A wire network of five cells at flux 1/4 per square

· · 1 · ·
· · 1 1 2
3 3 4 · ·
· 3 5 · ·

Equal digits mark the unit squares of one cell, and thin wires follow the cells' outlines. With f = 1/4 flux quanta per square, bound the lowest eigenvalue λ of (−i d/ds − a)², where a is the vector potential along a wire and junctions are Kirchhoff. In a superconductor, λ sets the Little–Parks shift of Tc.

Bounds are rounded outwards (lower ones down, upper ones up). Percentages come from the printed bounds.

From the picture's lower left corner, the junctions are at A(4, 3), B(2, 2), C(3, 2), D(4, 2), E(2, 1), F(3, 1), G(2, 0). A ring of length P whose flux is δ from an integer costs at least (2πδ/P)². Share out each wire's kinetic energy among rings:

cells enclosed | wires | P | flux | level | share | share×level ≥
1 | AB AD BC CD | 8 | 3/4 | π²/256 | 4/5 | 0.0308
2 | AD AD′ | 4 | 1/4 | π²/64 | 1/5 | 0.0308
3 | BE BG EG | 8 | 3/4 | π²/256 | 4/5 | 0.0308
4 | BC BE CF EF | 4 | 1/4 | π²/64 | 1/5 | 0.0308
5 | EF EG FG | 4 | 1/4 | π²/64 | 1/5 | 0.0308
1, 2, 3, 4, 5 | AB AD′ BG CD CF FG | 18 | 9/4 | π²/1296 | 1/5 | 0.0015

No wire's shares may exceed 1 in all, and each wire collects share×level from every ring through it. The phase θ is for later.

wire | cells beside it | ℓ | θ = 2πf∫x dy | share used | cost per probability
AB | 1 | 5 | −π/2 | 1 | 0.0308 + 0.0015 = 0.0323
AD | 1, 2 | 1 | −2π | 1 | 0.0308 + 0.0308 = 0.0616
AD′ | 2 | 3 | −5π/2 | 2/5 | 0.0308 + 0.0015 = 0.0323
BC | 1, 4 | 1 | 0 | 1 | 0.0308 + 0.0308 = 0.0616
BE | 3, 4 | 1 | −π | 1 | 0.0308 + 0.0308 = 0.0616
BG | 3 | 6 | −π/2 | 1 | 0.0308 + 0.0015 = 0.0323
CD | 1 | 1 | 0 | 1 | 0.0308 + 0.0015 = 0.0323
CF | 4 | 1 | −3π/2 | 2/5 | 0.0308 + 0.0015 = 0.0323
EF | 4, 5 | 1 | 0 | 2/5 | 0.0308 + 0.0308 = 0.0616
EG | 3, 5 | 1 | −π | 1 | 0.0308 + 0.0308 = 0.0616
FG | 5 | 2 | −3π/2 | 2/5 | 0.0308 + 0.0015 = 0.0323

The cheapest wire bounds the whole, so λ ≥ 0.0323, set by AB, AD′, BG, CD, CF and FG. From above, London's trial state has constant modulus. If its phase winds (1, 0, 1, 0, 0) times around the cells, its loop currents 2πj obey Kirchhoff's equations, with lengths as resistances and winding − flux as the source:

8j₁ − j₂ − j₄ = 1 − 3/4
−j₁ + 4j₂ = −1/4
8j₃ − j₄ − j₅ = 1 − 3/4
−j₁ − j₃ + 4j₄ − j₅ = −1/4
−j₃ − j₄ + 4j₅ = −1/4

Thus j ≈ (0.01446, −0.05889, 0.01202, −0.07547, −0.07836), and Σj×(right side) ≈ 0.05980. Times 4π², over the total length 23, this gives λ ≤ 0.1027. The windings (0, 0, 1, 0, 0) give the next-lowest value, 0.2829.

Solving on each wire gives an exact count. The levels below k² number Σ⌊kℓ/π⌋ plus the negative pivots of the Hermitian matrix with diagonal Σ cot kℓ and off-diagonals −Σexp(iθ)/sin kℓ.

Here every kℓ is below π, so only the pivots count.

k | pivots, A to G | count
0.2927 | 4.26, 6.32, 8.05, 2.46, 7.05, 3.34, 0.00081 | 0
0.2928 | 4.25, 6.32, 8.05, 2.46, 7.05, 3.34, −0.0059 | 1

The count gives 0.085673 ≤ λ ≤ 0.085732. The rings reach 38% of that upper bound, and London's exceeds it by 20%.

The three methods at this and other fields:

flux f | rings' bound, best shares | λ | London's bound | windings
1/20 | 0.0123 | 0.0197 to 0.0198 | 0.0199 | (0, 0, 0, 0, 0)
1/10 | 0.0454 | 0.0765 to 0.0766 | 0.0796 | (0, 0, 0, 0, 0)
1/5 | 0.0542 | 0.0950 to 0.0951 | 0.0997 | (1, 0, 1, 0, 0)
1/4 | 0.0338 | 0.085673 to 0.085732 | 0.103 | (1, 0, 1, 0, 0)
3/10 | 0.0462 | 0.0994 to 0.0995 | 0.146 | (1, 0, 1, 0, 0)
2/5 | 0.0544 | 0.128 to 0.129 | 0.263 | (1, 0, 1, 1, 0)
1/2 | 0.129 | 0.167 to 0.168 | 0.353 | (2, 0, 1, 0, 1)